Lower bounds from spin-reflection positivity for a C₁₂H₁₂ non-Kekulé diradical with one square in the Pariser–Parr–Pople model

The molecule is C₁₂H₁₂, with the SMILES [CH2]C(=C)C([CH2])=C(C=C)C1=CC=C1. Its 12 carbons, numbered in that order, have one π orbital each, and the 12 bonds are 1–2–3, 4–5, 6–7–8, 9–10–11–12, 2–4, 4–6, 6–9 and 9–12. The Hamiltonian is H = −t Σ hᵢⱼ + U Σ nᵢ↑nᵢ↓ + Σ Vᵢⱼ(nᵢ − 1)(nⱼ − 1), where hᵢⱼ = Σσ (c†ᵢσ cⱼσ + h.c.) hops along a bond. Here t = 2.4 eV and U = 11.26 eV. The geometry is idealized as flat, with bonds of 1.4 Å, regular rings, radial bonds from the rings and 120° angles in the chains; 1–2–4–5, 2–4–6–9, 4–6–7–8 and 4–6–9–10 are trans. The last sum has each pair of atoms once. At r Å apart, Vᵢⱼ is Ohno's form U/√(1 + (Ur/14.4)²) rounded to 0.01 eV, which at the shortest distances gives 7.59 eV at 1.40 Å, 6.11 eV at 1.98 Å and 5.25 eV at 2.425 Å.

E(M) is the lowest energy of this finite lattice model with 12 π electrons and Sᶻ = M, that is, with total spin at least M. We certify these energies and the spin gap.

Bounds are rounded outwards (lower ones down, upper ones up), unless marked ≈. Differences and percentages come from the printed numbers.

Atoms 1, 3, 4, 7, 9 and 11 form one sublattice, against six in the other, and we start from half the difference, M = 0. Exchange particles and holes for the down spins, with a sign on one sublattice. A state becomes a 924×924 matrix W, indexed by the occupations a of six up electrons and b of six down holes. H acts as L(W) = TW + WT + D∘W, where T is the spinless hopping, ∘ multiplies entries, and D(a, b) = ½Σᵢⱼ Vᵢⱼ(aᵢ − bᵢ)(aⱼ − bⱼ) with Vᵢᵢ = 11.26 eV. Moving one electron from atom 1 to 2 costs D = 11.26 − 7.59 = 3.67 eV. The matrix V has no eigenvalue below 1.67 eV, so the cross term −a·Vb is minus a Gram matrix.

Replacing a Hermitian W by |W| can't raise that term and changes no other, so some lowest state has W₀ ⪰ 0 (Lieb). If W ≻ 0 and L(W) ⪰ eW, then E(0) tr(W₀W) = tr(W₀L(W)) ≥ e tr(W₀W). This matrix form of Barta's bound needs only 924×924 factorizations for 853,776 amplitudes. The Hückel levels are ±5.614, ±4.603, ±3.394, ±2.021, ±0.899 and 0 (twice) eV. W = 1 has L(W) = 2T, so the lowest six give e ≈ 2×(−16.531) = −33.062 eV. The best determinant found gives −22.16859 eV and a converged Lanczos vector −23.56236 eV. Errors below are measured from the latter, as shares of the correlation energy between the two, 1.39377 eV.

The matrix exp(−βT) is a projected spin-density-wave state, and multiplying its entries by exp(−gD), a Jastrow factor, keeps it positive (β and g are in 1/eV). With tr W² = 1 and δ = 10⁻⁷ added to the diagonal, the largest e and the Rayleigh quotient bracket E(0) (a dash is below −100):

β | g = 0 | g = 0.02 | g = 0.05 | g = 0.07 | g = 0.1
0.3 | [−36, −21.6] | [−26.4, −21.4] | [−25.5, −20.8] | [−25.8, −20.3] | [−26.3, −19.4]
0.5 | [–, −22.3] | [−72, −22.66] | [−27.2, −22.79] | [−24.7, −22.67] | [−25.3, −22.2]
0.7 | [–, −22.1] | [–, −22.64] | [−40, −23.09] | [−26.9, −23.18] | [−25.3, −23.02]
1.5 | [–, −21.4] | [–, −22.2] | [−66, −22.95] | [−46, −23.23] | [−36, −23.35]
3 | [–, −21.2] | [–, −22.0] | [−100, −22.82] | [–, −23.13] | [–, −23.30]
10 | [–, −21.2] | [–, −22.0] | [–, −22.80] | [–, −23.10] | [–, −23.27]

The best lower bound here, at β = 0.5 and g = 0.07, errs by 82%, and the best upper bound, at β = 1.5 and g = 0.1, by 15%. The latter state's own lower bound is worse than that of W = 1. Lanczos vectors grown from W = 1 needn't be positive, so δ is tuned for their lower bounds.

steps | least eigenvalue of W | δ | E(0) ≥ | error | E(0) ≤ | error
4 | −0.03 | 0.1 | −28.36 | 344% | −19.512 | 291%
8 | −0.008 | 0.03 | −25.13 | 112% | −23.030 | 38%
12 | −0.008 | 0.1 | −27.50 | 283% | −23.453 | 7.8%
16 | −0.001 | 0.01 | −26.47 | 209% | −23.540 | 1.6%
24 | −10⁻⁴ | 0.001 | −23.99 | 31% | −23.56219 | 0.012%
32 | −3×10⁻⁵ | 3×10⁻⁴ | −23.70 | 9.9% | −23.56235 | 0.00072%

After 117 Lanczos steps, W's eigenvalues begin 0.631, 0.631, 0.170, 0.170 and 0.128, and two of the 924 are below 10⁻⁷. With δ = 10⁻⁹ it proves −23.56237 ≤ E(0) ≤ −23.56236 eV, in 15 s. Other sectors go the same way.

M | size of W | free electrons | E(M) ≥ | E(M) ≤ | E(M) − E(M − 1)
0 | 924 | −33.062 | −23.5624 | −23.5623 | –
1 | 792 | −33.062 | −23.5471 | −23.5470 | [0.0152, 0.0154]
2 | 495 | −31.264 | −22.1463 | −22.1462 | [1.4007, 1.4009]
3 | 220 | −27.222 | −19.3331 | −19.3330 | [2.8131, 2.8133]
4 | 66 | −20.434 | −14.4281 | −14.4280 | [4.9049, 4.9051]
5 | 12 | −11.228 | −7.7214 | −7.7213 | [6.7066, 6.7068]
6 | 1 | 0.000 | 0.0000 | 0.0000 | [7.7213, 7.7214]

So the ground state is a singlet, and the lowest state of higher spin is 0.0152 to 0.0154 eV above it, against 0.000 eV for free electrons.